Be³⁺ in a spherical cavity with a harmonic potential: hypervirial bounds

In atomic units, H = −½∇² − 4/r + ½r² acts in the 3D continuum region r < 2, with ψ = 0 at r = 2. Use moments of the density to locate E, the lowest level with ℓ = 2, and its force on the wall at r = R = 2, meaning −∂E/∂R at fixed potential. Levels are counted within that sector.

Bounds, including intermediate ones, are rounded outwards (lower ones down, upper ones up), and the e at which the search starts is rounded down. Gaps come from the printed numbers.

With r = 2x and e = 8E, u = r × (radial function) obeys −u″ + Qu = eu, where Q = 6/x² − 16/x + 16x². Let ∫u² dx = 1 and w = u′(1)². For g(0) = 0, the commutator with g∂ + ∂g gives ⟨Dg⟩ = g(1)w, where Dg = ½g‴ + 2(e − Q)g′ − Q′g. So
  g = x: w = 2e + 16⟨1/x⟩ − 64⟨x²⟩
  g = x²: w = 4e⟨x⟩ − 12⟨1/x⟩ + 48 − 96⟨x³⟩
  g = x³: w = 6e⟨x²⟩ − 21 + 80⟨x⟩ − 128⟨x⁴⟩
  g = x⁴: w = 8e⟨x³⟩ − 24⟨x⟩ + 112⟨x²⟩ − 160⟨x⁵⟩
  g = x⁵: w = 10e⟨x⁴⟩ − 18⟨x²⟩ + 144⟨x³⟩ − 192⟨x⁶⟩
  g = x⁶: w = 12e⟨x⁵⟩ + 176⟨x⁴⟩ − 224⟨x⁷⟩
  g = x⁷: w = 14e⟨x⁶⟩ + 33⟨x⁴⟩ + 208⟨x⁵⟩ − 256⟨x⁸⟩
  g = x⁸: w = 16e⟨x⁷⟩ + 84⟨x⁵⟩ + 240⟨x⁶⟩ − 288⟨x⁹⟩
If Dg > 0 inside and g(1) ≤ 0, the two sides have opposite signs, so no level has that e. Dg is linear in e, so checking two energies excludes all between. The windows below are placed knowing the levels, from local-energy bounds.

The term ½r² is at least 0. Removing the wall at r = 2 lowers every level, to the Coulomb level n = 2 + 1 = 3, so E ≥ −4²/(2·3²) ≥ −0.8889. The search therefore starts at e = −8.

g = x − 2x² + x³ has g(1) = 0 and
  x·Dg = e(2x − 8x² + 6x³) + 40 − 117x + 80x² − 64x³ + 192x⁴ − 128x⁵.
At e = −8 that is 40 − 133x + 144x² − 112x³ + 192x⁴ − 128x⁵, which stays above 2.7 on 0 < x < 1, coming closest near x = 0.59.
At e = −3 that is 40 − 123x + 104x² − 82x³ + 192x⁴ − 128x⁵, which stays above 0.81 on 0 < x < 1, coming closest near x = 0.62.
This excludes −8 ≤ e ≤ −3.

g = x − 4x³ + 3x⁴ has g(1) = 0 and
  x·Dg = e(2x − 24x³ + 24x⁴) + 16 + 84x − 392x² + 272x³ + 512x⁵ − 480x⁶.
At e = −3 that is 16 + 78x − 392x² + 344x³ − 72x⁴ + 512x⁵ − 480x⁶, which stays above 3.4 on 0 < x < 1, coming closest near x = 0.55.
At e = 1 that is 16 + 86x − 392x² + 248x³ + 24x⁴ + 512x⁵ − 480x⁶, which stays above 0.44 on 0 < x < 1, coming closest near x = 0.58.
This excludes −3 ≤ e ≤ 1.

g = x − 16x² + 203x³ − 1348x⁴ + 4367x⁵ − 7484x⁶ + 7000x⁷ − 3391x⁸ + 668x⁹ has g(1) = 0 and
  x·Dg = e(2x − 64x² + 1218x³ − 10784x⁴ + 43670x⁵ − 89808x⁶ + 98000x⁷ − 54256x⁸ + 12024x⁹) + 208 − 5031x + 48592x² − 229646x³ + 630384x⁴ − 1112168x⁵ + 1386836x⁶ − 1548096x⁷ + 1858112x⁸ − 1792000x⁹ + 976608x¹⁰ − 213760x¹¹.
At e = 23 that is 208 − 4985x + 47120x² − 201632x³ + 382352x⁴ − 107758x⁵ − 678748x⁶ + 705904x⁷ + 610224x⁸ − 1515448x⁹ + 976608x¹⁰ − 213760x¹¹, which stays above 0.35 on 0 < x < 1, coming closest near x = 0.64.
At e = 31 that is 208 − 4969x + 46608x² − 191888x³ + 296080x⁴ + 241602x⁵ − 1397212x⁶ + 1489904x⁷ + 176176x⁸ − 1419256x⁹ + 976608x¹⁰ − 213760x¹¹, which stays above 4.7 on 0 < x < 1, coming closest near x = 0.38.
This excludes 23 ≤ e ≤ 31.

Local-energy bounds show that the lowest level is the only one between e = 1 and 23, with the next Δ ≈ 43.3 higher. For each degree of g, linear programs extend chains of excluded windows inwards from those two values until the steps become small, each aimed part of the way to the known level and checked exactly. On what is left, any g with g(1) = 1 puts w between the extremes of Dg.
degree | new windows | e ≥ | e ≤ | gap/Δ | w ≥ | w ≤ | seconds
4 | 1 | 2 | 23 | 0.48 | 0 | 54 | 0.07
6 | 1 | 2 | 23 | 0.48 | 12 | 54 | 0.1
8 | 9 | 10.5 | 20.5 | 0.23 | 28 | 48 | 0.3
10 | 16 | 11.56 | 11.99 | 0.0099 | 29.97 | 30.79 | 0.5
12 | 13 | 11.830 | 11.852 | 5.1e-4 | 30.491 | 30.532 | 0.6
14 | 12 | 11.8386 | 11.8398 | 2.8e-5 | 30.5072 | 30.5093 | 0.7
The best of these give 1.47982 ≤ E ≤ 1.47998, and the force w/(2R³) = w/16 lies between 1.90670 and 1.90684.

The eigenfunction has e ≈ 11.84, ⟨1/x⟩ ≈ 1.868, ⟨x⟩ ≈ 0.5810 and ⟨x²⟩ ≈ 0.3602 (uncertified), so the first relation reads w ≈ 23.68 + 29.89 − 23.05 ≈ 30.5.